A waveguide of width 4 with two bulges

x | 0 | 2 | 5 | 11 | 14 | 16 | 18 | 20 | 21 | 23
ceiling | 4 | 2 | 4 | 3 | 4 | 2 | −2 | −1 | −2 | −2
floor | 0 | −1 | −2 | −3 | −2 | −2 | −4 | −5 | −7 | −6

Two hard walls run straight between these heights, and level beyond them. Bound the eigenvalues λₙ of −∇² below the continuum.

Bounds are rounded outwards (lower ones down, upper ones up), and all levels with the potential V are rounded down. Gaps and percentages come from the printed numbers.

The continuum's edge is π²/16 = 0.6168503. A cross-section of width w costs at least V = π²/w², so the lowest level of −f″ + Vf is a lower bound. Trial states f(x) times the local transverse ground state instead see W = V + (π²(a² + ab + b²)/3 + (a − b)²/4)/w², where a and b are the floor's and ceiling's slopes. So every level of −f″ + Wf is an upper bound (Born–Huang).

x | w | a, b | Ww²
0 to 2 | 4 to 3 | −1/2, −1 | 19π²/12 + 1/16 = 15.69
2 to 5 | 3 to 6 | −1/3, 2/3 | 10π²/9 + 1/4 = 11.22
5 to 11 | 6 | −1/6, −1/6 | 37π²/36 = 10.14
11 to 14 | 6 | 1/3, 1/3 | 10π²/9 = 10.97
14 to 16 | 6 to 4 | 0, −1 | 4π²/3 + 1/4 = 13.41
16 to 18 | 4 to 2 | −1, −2 | 10π²/3 + 1/4 = 33.15
18 to 20 | 2 to 4 | −1/2, 1/2 | 13π²/12 + 1/4 = 10.94
20 to 21 | 4 to 5 | −2, −1 | 10π²/3 + 1/4 = 33.15
21 to 23 | 5 to 4 | 1/2, 0 | 13π²/12 + 1/16 = 10.75

At the energy edge − κ², the solution that decays on the left starts with f′/f = κ. By Sturm, a level lies lower exactly if f has a node or ends with f′/f < −κ. In unit steps, integrate with each step's least V at κ = 0.55, and with its largest W at κ = 0.51. The integration carries unrounded values.

to x | w there | least V | f′/f | largest W | f′/f
1 | 7/2 | 0.617 | 0.550 | 1.281 | 0.879
2 | 3 | 0.806 | 0.661 | 1.743 | 1.145
3 | 4 | 0.617 | 0.584 | 1.246 | 0.971
4 | 5 | 0.395 | 0.422 | 0.701 | 0.684
5 | 6 | 0.274 | 0.267 | 0.449 | 0.465
6 | 6 | 0.274 | 0.178 | 0.282 | 0.263
7 | 6 | 0.274 | 0.116 | 0.282 | 0.146
8 | 6 | 0.274 | 0.068 | 0.282 | 0.060
9 | 6 | 0.274 | 0.025 | 0.282 | −0.016
10 | 6 | 0.274 | −0.015 | 0.282 | −0.094
11 | 6 | 0.274 | −0.057 | 0.282 | −0.189
12 | 6 | 0.274 | −0.103 | 0.305 | −0.300
13 | 6 | 0.274 | −0.161 | 0.305 | −0.508
14 | 6 | 0.274 | −0.241 | 0.305 | −1.163
15 | 5 | 0.274 | −0.373 | 0.536 | node
16 | 4 | 0.395 | −0.463 | 0.838 | –
17 | 3 | 0.617 | −0.325 | 3.683 | –
18 | 2 | 1.097 | 0.408 | 8.287 | –
19 | 3 | 1.097 | 0.780 | 2.736 | –
20 | 4 | 0.617 | 0.617 | 1.216 | –
21 | 5 | 0.395 | 0.434 | 2.072 | –
22 | 9/2 | 0.395 | 0.360 | 0.531 | –
23 | 4 | 0.487 | 0.391 | 0.672 | –

The first ends above −0.55 with no node, so no level is below 0.3143. The second has a node, so λ₁ ≤ 0.3568. These and finer steps give these levels, where with V only the first is a bound:

step | levels with V | with W
1 | 0.3161, 0.4371, 0.5872, 0.61527 | 0.3494, 0.5341
1/4 | 0.3209, 0.4560, 0.61362 | 0.3442, 0.5139
1/32 | 0.3225, 0.4618, 0.616636 | 0.3429, 0.5088

Cutting off a lead 1.5 widths down with a Robin wall of coefficient κ leaves a tail that costs at least its threshold minus κ². So λₙ is at least the smaller of that and the cut region's n-th level, which finite elements bound by Lehmann–Goerisch. The same functions, with tails that decay at the rate κ, give upper bounds. Binding is the edge minus the upper bound.

n | κ | lower | upper | binding/edge | gap/binding
1 | 0.5303 | 0.335474 | 0.335475 | 45.6% | 0.00036%
2 | 0.3531 | 0.492099 | 0.492101 | 20.2% | 0.0016%

Neumann cuts at x = 0 and 23 leave level 3 at or above 0.7158, so exactly two levels lie below the edge. Of the binding energies of the first two, in steps of 1/32, V gives 105% and 124%, and W gives 97% and 87%. The stepped V also has one spurious level.